An exciton moving across a magnetic field

An electron and a hole with mass ratio m_h/m_e = 1 have pseudomomentum K = 0.5 across a field B = 0.5, which puts their guiding centres K/B = 1 apart. In units with reduced mass and Coulomb coupling 1, their relative motion has H = ½p² + 0.03125(x − 1)² + 0.03125y² − 1/r. Enclose E, the lowest level with odd parity under y → −y and odd parity under z → −z, in the 3D continuum.

Bounds, including intermediate ones, are rounded outwards (lower ones down, upper ones up). Gaps and percentages come from the printed numbers.

Expanded, H = H₀ − 1/r with H₀ = ½p² + 0.03125ρ² − 0.0625x + 0.03125, where ρ² = x² + y². Its normal modes have Ω = 0.25 along x; Ω = 0.25 along y, with one quantum of 0.25 for the odd parity, and motion along z is free. So its spectrum in the sector starts at E₀ = 0.5.

Dropping the harmonic terms leaves the Coulomb level n = 3, so E ≥ −1/18. Giving 0.205p² to the attraction puts its level n = 3 at −(1/18)/0.41. Then H₀ − 0.205p² starts at 0.5·√0.59 ≥ 0.3840. Together, E ≥ 0.2484. From above, the trial function r² e^(−λr) with nℓ, abs(m) = 3d, 1 has ⟨H⟩ = 0.5λ² − (1/3)λ + 0.03125 + 0.25/λ², and λ = 0.94 gives E ≤ 0.4427.

To prove E ≥ ε, show that H − ε has no negative eigenvalue. For a share t of the kinetic energy, write H − ε = [t(p² + λ²)/2 − 1/r] + W. The bracket is diagonal in the Sturmians, which are Coulomb functions with the common exponent λ and ⟨1/r⟩ = 1. Its entries are tλn − 1, with n = radial nodes + ℓ + 1, so only the first few are negative. If W ≥ 0, then W ≥ WP(PWP)⁻¹PW for any projector P (Aronszajn), and with P on a few Sturmians that leaves a finite matrix. For one function φ, with w = ⟨s, Wφ⟩ on each Sturmian s, the determinant changes sign, so that one negative eigenvalue is lifted, if ⟨φ, Wφ⟩ + Σw²/(tλn − 1) < 0. Sturmians left out of a table have w = 0.

Take t = 0.28, λ = 1 and ε = 0.279. Then H₀ − 0.14p² starts at 0.5·√0.72 ≥ 0.42426. That is at least ε + tλ²/2 = 0.419, so W ≥ 0. For the single Sturmian φ with nℓ, abs(m) = 3d, 1,
  Wφ = [2.16/r − 0.74775 + 0.03125ρ² − 0.0625x]φ.
The table has each operator's element between s and φ at λ = 1. By scaling, w is their sum with the weights −0.74775, 0.03125 and −0.0625, plus 2.16 for s = φ.
s (nℓ, abs(m)) | overlap | ρ² | x | w | tλn − 1 | w²/(tλn − 1)
3d, 1 | 3 | 24 | 0 | 0.6668 | −0.16 | −2.779
4d, 1 | −√6/2 | −12√6 | 0 | −0.002756 | 0.12 | 6.3e-5
4f, 2 | 0 | 0 | −2√6 | 0.3062 | 0.12 | 0.7813
5d, 1 | 0 | 24√21/7 | 0 | 0.4910 | 0.4 | 0.6027
5f, 2 | 0 | 0 | √3 | −0.1083 | 0.4 | 0.02932
5g, 1 | 0 | −30√14/7 | 0 | −0.5011 | 0.4 | 0.6278
6d, 1 | 0 | −6√14/7 | 0 | −0.1002 | 0.68 | 0.01476
6g, 1 | 0 | 6√35/7 | 0 | 0.1585 | 0.68 | 0.03694
The last column and ⟨φ, Wφ⟩ = 0.6668 add up to −0.019 < 0. That lifts the bracket's only negative entry, so E ≥ 0.279.

Now P takes all Sturmians with n ≤ N. The upper bound is Rayleigh–Ritz's in the same shells, with its own λ, and both are checked in interval arithmetic.
N | functions | λ | t | lower | upper | gap/binding | seconds, given λ
3 | 1 | 1 | 0.28 | 0.279 | 0.45 | 1.0 | 0.01
4 | 3 | 0.85 | 0.32 | 0.296 | 0.401 | 0.63 | 0.01
5 | 7 | 1 | 0.25 | 0.308 | 0.361 | 0.32 | 0.01
7 | 22 | 1.2 | 0.18 | 0.323 | 0.3416 | 0.11 | 0.02
9 | 50 | 1.2 | 0.17 | 0.3304 | 0.3361 | 0.034 | 0.02
12 | 125 | 1.5 | 0.12 | 0.33342 | 0.33446 | 0.0063 | 0.06
16 | 308 | 1.5 | 0.12 | 0.334030 | 0.334125 | 5.7e-4 | 0.3
19 | 525 | 1.5 | 0.119 | 0.334084 | 0.334101 | 1.0e-4 | 2
The binding energy obeys 0.165899 ≤ E₀ − E ≤ 0.165916, and relative gaps use its lower end. The earlier lower bounds fall short of the best upper one by 235% (free atom), 52% (shared kinetic energy) and 33% (one-function projection).

Keeping only the lowest angular momenta, at N = 16 and the same λ, with t searched afresh:
max ℓ | its weight in ψ at N = 19 (uncertified) | lower | upper
2 | 0.7253 | 0.264 | 0.415
3 | 0.0630 | 0.290 | 0.388
4 | 0.1517 | 0.312 | 0.354
5 | 0.0175 | 0.319 | 0.348
6 | 0.0294 | 0.3266 | 0.3397

The best Ritz function's moments (uncertified), with the first trial's in brackets, are ⟨1/r⟩ ≈ 0.239 (0.313), ⟨x²⟩ ≈ 2.54 (2.26), ⟨y²⟩ ≈ 5.47 (6.79), ⟨z²⟩ ≈ 17.8 (6.79) and ⟨x⟩ ≈ 0.832 (0).

Other levels, bounded the same way:
sector | level | lower | upper | level − E ≥ | ≤
even in y, even in z | 1 | −0.42065 | −0.42064 | −0.75476 | −0.75472
even in y, odd in z | 1 | 0.03557 | 0.03559 | −0.29854 | −0.29849
odd in y, even in z | 1 | 0.16446 | 0.16447 | −0.16965 | −0.16961

Varying K/B, which leaves E₀ the same:
K/B | binding at least | at most
0.1 | 0.17126 | 0.17135
0.6 | 0.16931 | 0.16941
1 | 0.16589 | 0.16592
1.3 | 0.16233 | 0.16245